Delsarte–Yudin and Cohn–Woo three-point bounds for 8 axes on ℝP⁴ with the frame potential (1 − r²)⁵

N = 8 undirected axes in ℝ⁵ act as classical particles. Two at an angle θ have the distance r = sin θ. The energy E sums (1 − r²)⁵ over all 28 pairs, and E₀ is its minimum.

Bounds are rounded outwards (lower ones down, upper ones up). The percentages that pairs and triples leave or close come from the printed bounds.

With t = cos²θ, a pair has f(t) = t⁵. The zonal polynomials of ℝP⁴ are P₁ = (5t − 1)/4, P₂ = (21t² − 14t + 1)/8, P₃ = (429t³ − 495t² + 135t − 5)/64, P₄ = (2431t⁴ − 4004t³ + 2002t² − 308t + 7)/128, … By the addition theorem, each structure factor S_k = 1 + (1/4) Σ_pairs P_k(t) is a sum of squares. For h = Σ c_k P_k,
E = 32 c₀ − 4 h(1) + Σ_pairs (f − h) + 4 Σ_(k≥1) c_k S_k,
so E₀ ≥ 32 c₀ − 4 h(1) if h ≤ f and c₁, c₂, … ≥ 0.

Where should h touch f? The uniform moments are ⟨t^j⟩ = 1/5, 3/35, … If S₁ to S_m vanished, a particle's 7 partners would have Σ t^j = 8⟨t^j⟩ − 1 = 3/5, −11/35, … up to j = m. Rule m, the Gauss or Radau quadrature for these sums, puts w partners at each root t of a polynomial. As f's derivatives are nonnegative, its Hermite interpolant there is an h ≤ f. Each has c_k ≥ 0, and proves E₀ ≥ 4 Σ w f. The last column is the rule's own 1 + Σ w P_(m+1)(t), which no real configuration can make negative. All entries are calculated from the unrounded t and w.
m | polynomial | t (w) | f(t) | lower bound | S_(m+1)
1 | 35t − 3 | 3/35 (7) | 4.627×10⁻⁶ | 0.000129 | 0.96
At m = 2, the rule has a root outside (0, 1). Rule 1 has S₃ = 1.4, S₄ = 0.61, S₅ = 1.3, S₆ = 0.84, S₇ = 1.0, and nothing negative up to k = 12, so by duality those degrees add nothing.

The tangent at t = 0.09 is, to 7 decimals,
h = 0.0000059 + 0.0003281(t − 0.09)
= −0.0000236 + 0.0003281t
= 0.000042 + 0.0002624 P₁.
Here f − h = (t − 0.09)² f⁽²⁾(ξ)/2 ≥ 0, h(1) = 0.0003044 and E₀ ≥ 0.00012.

Rule 1 needs equiangular axes with Σ_z (x·z)(z·y) = (8/5) x·y. Among the 6 triangles on a pair, positive minus negative products of cosines would number (−2/5)/√t = −1.3663, so 2.3169 would be positive, which isn't an integer. About one particle, each of its partners would see others at azimuthal cosines 0.226 (×2.317), −0.414 (×3.683), so (from the unrounded values) their structure factors on S³ would start 0, 0, 1.53, 0.77, 1.02, 1.58.

For three distinct particles x, y, z let u = x·y, v = x·z, p = y·z − uv and q = (1 − u²)(1 − v²). The zonal polynomials of the azimuths about x become Q₀ = 1, Q₁ = p, Q₂ = (4p² − q)/3, Q₃ = 2p³ − pq, Q₄ = (16p⁴ − 12p²q + q²)/5, Q₅ = (16p⁵ − 16p³q + 3pq²)/3, … Averaged over triples, for i, j of the parity of k, M_k[i, j] = 6⟨u^i v^j Q_k⟩ + ⟨u^(i+j) (1 − u²)^k⟩ is positive semidefinite, by the same addition theorem, and the Gram determinant requires q ≥ p². A semidefinite program adds this up to total degree D, and interval arithmetic verifies its bound.
D | moments | nearest shells t (w) with w > 0.06, uncertified | lower bound | seconds
8 | 14 | 0.09 (7) | no gain | 0.2
12 | 33 | 0.09 (7) | no gain | 0.5
16 | 63 | 0.09 (7) | no gain | 1.4
20 | 107 | 0.09 (7) | no gain | 6.8

The best of 1000 numerical descents has, numerically, 2 kinds of site (6 + 2). Its pairs lie at t = 0.077 (×12), 0.094 (×1), 0.103 (×6), 0.108 (×6), 0.122 (×3), where f = 2.738×10⁻⁶, 7.252×10⁻⁶, 1.184×10⁻⁵, 1.481×10⁻⁵, 2.717×10⁻⁵ (at the unrounded t). Its verified energy gives 0.000129 ≤ E₀ ≤ 0.000282. Pairs alone leave 54% of the upper bound. Triples close 0% of that at D = 8, 0% at D = 12, 0% at D = 16 and 0% at D = 20, leaving 54%.